Ising model on the square lattice, with J₁, J₂, J₃, J₅, J₆ and h

The infinite square lattice consists of the integer points (x, y), with metric R² = x² + y². Each site has a spin σ = ±1, and H = Σ J σᵢσⱼ − Σ h σᵢ, counting each pair once, with couplings labelled by symmetry class.

class | R² | example | pairs per site
1 | 1 | (0,0) to (1,0) | 2
2 | 2 | (0,0) to (1,1) | 2
3 | 4 | (0,0) to (2,0) | 2
5 | 8 | (0,0) to (2,2) | 2
6 | 9 | (0,0) to (3,0) | 2

Bound the ground-state energy per site, E₀, for (J₁, J₂, J₃, J₅, J₆, h) = (6, −3, 5, 6, 2, 37), (4, 3, −2, 2, 2, 29), (4, 1, −1, 1, −1, 7), (3, 1, 1, −1, 1, 10) and (8, 1, 1, 1, −1, 8).

With spatial averages M = ⟨σ⟩ and C = ⟨σᵢσⱼ⟩, the energy per site is E = 2J₁C₁ + 2J₂C₂ + 2J₃C₃ + 2J₅C₅ + 2J₆C₆ − hM. An inequality that holds in every state of a small cluster can be averaged over all the cluster's symmetry images. That makes it a linear constraint on these moments in any configuration, periodic or not. Below, a, b, c, … are the values on a cluster's sites, in order, and brackets give the classes of their pairs. Each step adds a constraint that the last optimum violates, and minimizes E again. The steps were picked from a wider search, with the final certificate known.

For (6, −3, 5, 6, 2, 37), E = −37M + 12C₁ − 6C₂ + 10C₃ + 12C₅ + 4C₆. Term by term, E ≥ −81 at the moments (M, C₁, C₂, C₃, C₅, C₆) = (1, −1, 1, −1, −1, −1).
On the pair a (0,0), b (2,2) [in class 5], L₁ = ⟨(1−a)(1−b)⟩ = 1 − 2M + C₅ ≥ 0. It was −2 at the last optimum; now linear programming gives E ≥ −57 at (1, −1, 1, −1, 1, −1).
On (0,0), (2,0) [in class 3], L₂ = ⟨(1−a)(1−b)⟩ = 1 − 2M + C₃ ≥ 0. It was −2; now E ≥ −44 at (0, −1, 1, −1, −1, −1).
On the straight row a (0,0), b (1,0), c (2,0) [ab, bc in class 1; ac in 3], ⟨(a+b+c)²⟩ = 3 + 4C₁ + 2C₃ ≥ 1, as the sum is odd, so L₃ = 1 + 2C₁ + C₃ ≥ 0. It was −2; now E ≥ −37 at (1, −1, 1, 1, 1, −1).
On (0,0), (3,0) [in class 6], L₄ = ⟨(1−a)(1−b)⟩ = 1 − 2M + C₆ ≥ 0. It was −2; now E ≥ −32 at (0, 0, 1, −1, −1, −1).
On (0,0), (1,1), (2,2) [ab, bc in 2; ac in 5], (a−b+c)² ≥ 1 gives L₅ = 1 − 2C₂ + C₅ ≥ 0. It was −2; now E ≥ −29 at (1, −1, 1, 1, 1, 1).
On (0,0), (1,0) [in class 1], L₆ = ⟨(1−a)(1−b)⟩ = 1 − 2M + C₁ ≥ 0. It was −2; now E ≥ −27 at (1/3, −1/3, 1/3, −1/3, −1/3, −1/3).
On the straight row a (−1,0), b (0,0), c (1,0), d (2,0) [ab, bc, cd in 1; ac, bd in 3; ad in 6], ⟨(a+b+c+d−1)²⟩ = 5 − 8M + 6C₁ + 4C₃ + 2C₆ ≥ 1, so L₇ = 2 − 4M + 3C₁ + 2C₃ + C₆ ≥ 0. It was −4/3; now E ≥ −22 at (0, 0, 0, −1, −1, 0).
On a (0,0), b (2,0), c (1,1), d (0,2) [ac, bc, cd in 2; ab, ad in 3; bd in 5], ⟨(a+b−c+d−1)²⟩ = 5 − 4M − 6C₂ + 4C₃ + 2C₅ ≥ 1, so L₈ = 2 − 2M − 3C₂ + 2C₃ + C₅ ≥ 0. It was −1; now E ≥ −21 at (3/7, −1/7, 3/7, 1/7, −1/7, −1/7).
The certificate is E + 21 = (19/2)L₁ + (3/2)L₅ + 4L₇ + L₈, in which no term is negative. From above, a search of periodic cells suggests σ = −1 only where 3x + 2y ≡ 0, 1, 5, 6 mod 13 (13-site √13×√13 cell). Per cell 16 of 26, 8 of 26, 12 of 26, 16 of 26 and 12 of 26 pairs are antiparallel, and the moments are (5/13, −3/13, 5/13, 1/13, −3/13, 1/13), so E₀ = −21.
Relative to the ordering energy (a uniformly random configuration’s energy minus this one’s), 21, the gap went 286%, 171%, 110%, 76%, 52%, 38%, 29%, 4.8%, 0, and dropping one constraint reopens it to 45% (L₁), 14% (L₅), 22% (L₇) or 4.8% (L₈). The simpler choice of σ = −1 only where 2x + y ≡ 0, 1 mod 4 (4-site cell) has moments (0, −1/2, 0, 0, −1, −1/2), so the certificate's nonzero term is L₈ = 1, and it lies 1 above the lower bound.

For (4, 3, −2, 2, 2, 29), E = −29M + 8C₁ + 6C₂ − 4C₃ + 4C₅ + 4C₆. With L₁ to L₈, E ≥ −26 at (0, −1, −1, 1, −1, −1).
On (0,0), (2,0), (0,2) [ab, ac in 3; bc in 5], (b+c−a)² ≥ 1 gives L₉ = 1 − 2C₃ + C₅ ≥ 0. It was −2; now E ≥ −23 at (1, 1, −1, 1, 1, 1).
On (0,0), (1,1) [in class 2], L₁₀ = ⟨(1−a)(1−b)⟩ = 1 − 2M + C₂ ≥ 0. It was −2; now E ≥ −55/3 at (1/3, −1/3, −1/3, 1/3, −1/3, −1/3).
On the square a (0,0), b (1,0), c (0,1), d (1,1) [ab, ac, bd, cd in 1; ad, bc in 2], ⟨(a+b+c+d−1)²⟩ = 5 − 8M + 8C₁ + 4C₂ ≥ 1, so L₁₁ = 1 − 2M + 2C₁ + C₂ ≥ 0. It was −2/3; now E ≥ −33/2 at (1/2, 0, 0, 1/2, 0, 0).
The certificate is E + 33/2 = 2L₁ + 4L₄ + (5/2)L₆ + 2L₉ + (13/4)L₁₀ + (11/4)L₁₁. Take σ = −1 only where 2x + y ≡ 0 mod 4 (4-site cell). Per cell 4 of 8, 4 of 8, 2 of 8, 4 of 8 and 4 of 8 pairs are antiparallel, which matches the optimum, so E₀ = −33/2.
Relative to the ordering energy, 33/2, the gap went 58%, 39%, 11%, 0, and dropping one constraint reopens it to 12% (L₁), 24% (L₄), 15% (L₆), 12% (L₉), 39% (L₁₀) or 11% (L₁₁). For general couplings the multipliers are J₃ + 2J₅ on L₁, 2J₆ on L₄, (h − 4J₂ − 2J₃ − 4J₅ − 4J₆)/2 on L₆, −J₃ on L₉, (4J₂ + h − 4J₁ − 2J₃ − 4J₅ − 4J₆)/4 on L₁₀ and (4J₁ + 4J₂ + 2J₃ + 4J₅ + 4J₆ − h)/4 on L₁₁. Varying J₂ alone, the proof holds for 1/4 ≤ J₂ ≤ 17/4. Below 1/4 the structure is beaten by σ = +1 everywhere, with moments (1, 1, 1, 1, 1, 1). Above 17/4 it is beaten by σ = −1 only where 3x + y ≡ 0, 1 mod 6 (6-site cell), with moments (1/3, 0, −1/3, 1/3, −1/3, −1/3).

For (4, 1, −1, 1, −1, 7), E = −7M + 8C₁ + 2C₂ − 2C₃ + 2C₅ − 2C₆. With L₁ to L₁₁, E ≥ −8 at (0, −1, 1, 1, 1, 1).
On (0,0), (1,0), (3,0) [ab in 1; bc in 3; ac in 6], (a+b−c)² ≥ 1 gives L₁₂ = 1 + C₁ − C₃ − C₆ ≥ 0. It was −2; now E ≥ −7 at (0, −1/2, 0, 0, −1, 1/2).
On a (0,−1), b (−1,0), c (0,0), d (1,0), e (2,0), f (0,1), g (0,2) [ac, bc, cd, cf, de, fg in 1; ab, ad, bf, df in 2; af, bd, ce, cg in 3; ae, bg, dg, ef in a further class 4, with R² = 5; eg in 5; ag, be in 6], ⟨(d+2e+f+2g−a−b−c)²⟩ = 13 + 8C₁ − 12C₃ + 8C₅ − 8C₆ ≥ 1, so L₁₃ = 3 + 2C₁ − 3C₃ + 2C₅ − 2C₆ ≥ 0. It was −1; now E ≥ −33/5 at (1/5, −2/5, 1/5, −1/5, −3/5, 4/5).
On a (0,−1), b (−1,0), c (1,0), d (2,0), e (0,1), f (0,2) [cd, ef in 1; ab, ac, be, ce in 2; ae, bc in 3; ad, bf, cf, de in 4; df in 5; af, bd in 6], ⟨(c+2d+e+2f−a−b−1)²⟩ = 13 − 8M + 8C₁ − 4C₃ + 8C₅ − 8C₆ ≥ 1, so L₁₄ = 3 − 2M + 2C₁ − C₃ + 2C₅ − 2C₆ ≥ 0. It was −4/5; now E ≥ −19/3 at (1/3, −1/3, 1/3, 1/3, −1/3, 1/3).
The certificate is E + 19/3 = (1/6)L₁ + (1/2)L₅ + 3L₁₁ + (2/3)L₁₂ + (1/3)L₁₃ + (1/3)L₁₄. Take σ = −1 only where 3x + 2y ≡ 0, 1 mod 6 (6-site cell). Per cell 8 of 12, 4 of 12, 4 of 12, 8 of 12 and 4 of 12 pairs are antiparallel, which matches the optimum, so E₀ = −19/3.
Relative to the ordering energy, 19/3, the gap went 26%, 11%, 4.2%, 0, and dropping one constraint reopens it to 3.2% (L₅), 45% (L₁₁), 4.2% (L₁₂), 1.1% (L₁₃) or 4.2% (L₁₄). Dropping just L₁ costs nothing. For general couplings the multipliers are (J₆ + 4h − 7J₁ − 2J₂ − 8J₃ − 4J₅)/6 on L₁, (J₁ − 2J₂ + J₆)/2 on L₅, J₁ + J₆ on L₁₁, (2h − 2J₁ − 4J₂ − 4J₃ − 8J₅ − 4J₆)/3 on L₁₂, (J₁ + 2J₂ − 4J₃ + 4J₅ + 5J₆ − h)/6 on L₁₃ and (J₁ + 2J₂ + 8J₃ + 4J₅ − 7J₆ − h)/6 on L₁₄. Varying h alone, the proof holds for 27/4 ≤ h ≤ 9.

For (3, 1, 1, −1, 1, 10), E = −10M + 6C₁ + 2C₂ + 2C₃ − 2C₅ + 2C₆. With L₁ to L₁₄, E ≥ −7 at (1/2, 0, 0, 0, 1, 0).
On a (0,−1), b (−1,0), c (0,0), d (1,0), e (2,0), f (0,1), g (0,2), add these lines, whose means follow the arrows:
  −5(e + g) − 6(a + b + d + f) − 10c → −44M
  4(ac + bc + cd + cf + de + fg) → 24C₁
  2(ab + ad + bf + df) → 8C₂
  3(ce + cg) + 2(af + bd) → 10C₃
  −6eg → −6C₅
  4(ag + be) → 8C₆
Over 2⁷ states the least sum is −24, so L₁₅ = 12 − 22M + 12C₁ + 4C₂ + 5C₃ − 3C₅ + 4C₆ ≥ 0. It was −2; now E ≥ −46/7 at (0, −3/7, −1/7, 1/7, 1, −1).
On a (1,0), b (2,0), c (0,2), d (−2,0) [ab in 1; bc, cd in 5; da in 6], one of a = b, b = c, c = d, d ≠ a must fail. Their failure rates obey (1 − C₁)/2 + 2(1 − C₅)/2 + (1 + C₆)/2 ≥ 1, or L₁₆ = 2 − C₁ − 2C₅ + C₆ ≥ 0. It was −4/7; now E ≥ −13/2 at (1/4, −1/2, 1/2, 1/2, 1, −1/2).
The certificate is E + 13/2 = (1/2)L₄ + (3/8)L₇ + L₁₁ + (1/4)L₁₅ + (1/8)L₁₆ + (1 − C₅). Take σ = −1 only at (0,0), (1,1), (1,3), with periods (2,2), (2,−2) (8-site 2√2×2√2 cell). Per cell 12 of 16, 4 of 16, 4 of 16, 0 of 16 and 12 of 16 pairs are antiparallel, which matches the optimum, so E₀ = −13/2.
Relative to the ordering energy, 13/2, the gap went 7.7%, 1.1%, 0, and dropping one constraint reopens it to 2.6% (L₇), 12% (L₁₁), 7.7% (L₁₅) or 1.1% (L₁₆). Dropping just L₄ costs nothing. As C₁ = −1/2 + (1/2)L₄ + (5/8)L₇ + L₁₁ − (1/4)L₁₅ − (1/8)L₁₆ + (1 − C₅), any configuration within ε of E₀ has −1/2 − ε ≤ C₁ ≤ −1/2 + (5/3)ε.

For (8, 1, 1, 1, −1, 8), E = −8M + 16C₁ + 2C₂ + 2C₃ + 2C₅ − 2C₆. With L₁ to L₁₆, E ≥ −114/11 at (1/11, −6/11, 3/11, 1/11, −5/11, 4/11).
On the sites of L₁₅, add:
  ac + bc + cd + cf + de + fg → 6C₁
  ab + df → 2C₂
  2eg → 2C₅
  −(ag + be) → −2C₆
  dg + ef − (ae + bg) → 0, in class 4
Over 2⁷ states the least sum is −4, so L₁₇ = 2 + 3C₁ + C₂ + C₅ − C₆ ≥ 0. It was −2/11; now E ≥ −31/3 at (1/6, −1/2, 1/3, 0, −1/3, 1/2).
On a (0,0), b (1,0), c (2,0), d (0,1), e (1,1), f (2,1), g (0,2), k (1,2), l (2,2), add:
  −(a + b + c + d + f + g + k + l) − 2e → −10M
  ab + ad + bc + be + cf + de + dg + ef + ek + fl + gk + kl → 12C₁
  ac + ag + cl + gl → 4C₃
  al + cg → 2C₅
Over 2⁹ states the least sum is −8, so L₁₈ = 4 − 5M + 6C₁ + 2C₃ + C₅ ≥ 0. It was −1/6; now E ≥ −92/9 at (1/9, −5/9, 1/3, 1/9, −1/3, 1/3).
The certificate is E + 92/9 = (17/9)L₃ + (5/9)L₅ + (7/3)L₁₁ + (11/9)L₁₂ + (7/9)L₁₇ + (2/3)L₁₈. Take σ = −1 only where 3x − y ≡ 0, 2, 4, 6 mod 9 (9-site cell). Per cell 14 of 18, 6 of 18, 8 of 18, 12 of 18 and 6 of 18 pairs are antiparallel, which matches the optimum, so E₀ = −92/9.
Relative to the ordering energy, 92/9, the gap went 1.4%, 1.1%, 0, and dropping one constraint reopens it to 17% (L₃), 0.84% (L₅), 14% (L₁₁), 5.7% (L₁₂), 1.4% (L₁₇) or 1.1% (L₁₈). For general couplings the multipliers are (13J₁ − 6J₂ − 8J₃ − 12J₅ + 21J₆ − 5h)/9 on L₃, (7J₁ − 6J₂ − 14J₃ + 6J₅ + 21J₆ − 2h)/9 on L₅, (5J₁ − 10J₃ + 15J₆ − h)/3 on L₁₁, (J₁ − 6J₂ − 2J₃ − 12J₅ − 15J₆ + h)/9 on L₁₂, (6J₂ + 2J₃ + 12J₅ − J₁ − 3J₆ − h)/9 on L₁₇ and (4J₃ + h − 2J₁ − 6J₆)/3 on L₁₈. Varying h alone, the proof holds for 6 ≤ h ≤ 21/2. Below 6 the structure is beaten by σ = −1 only where 3x + 2y ≡ 0, 1, 2 mod 6 (6-site cell), with moments (0, −2/3, 1/3, 1/3, −1/3, 0).

The searches whose results were kept took 1 s.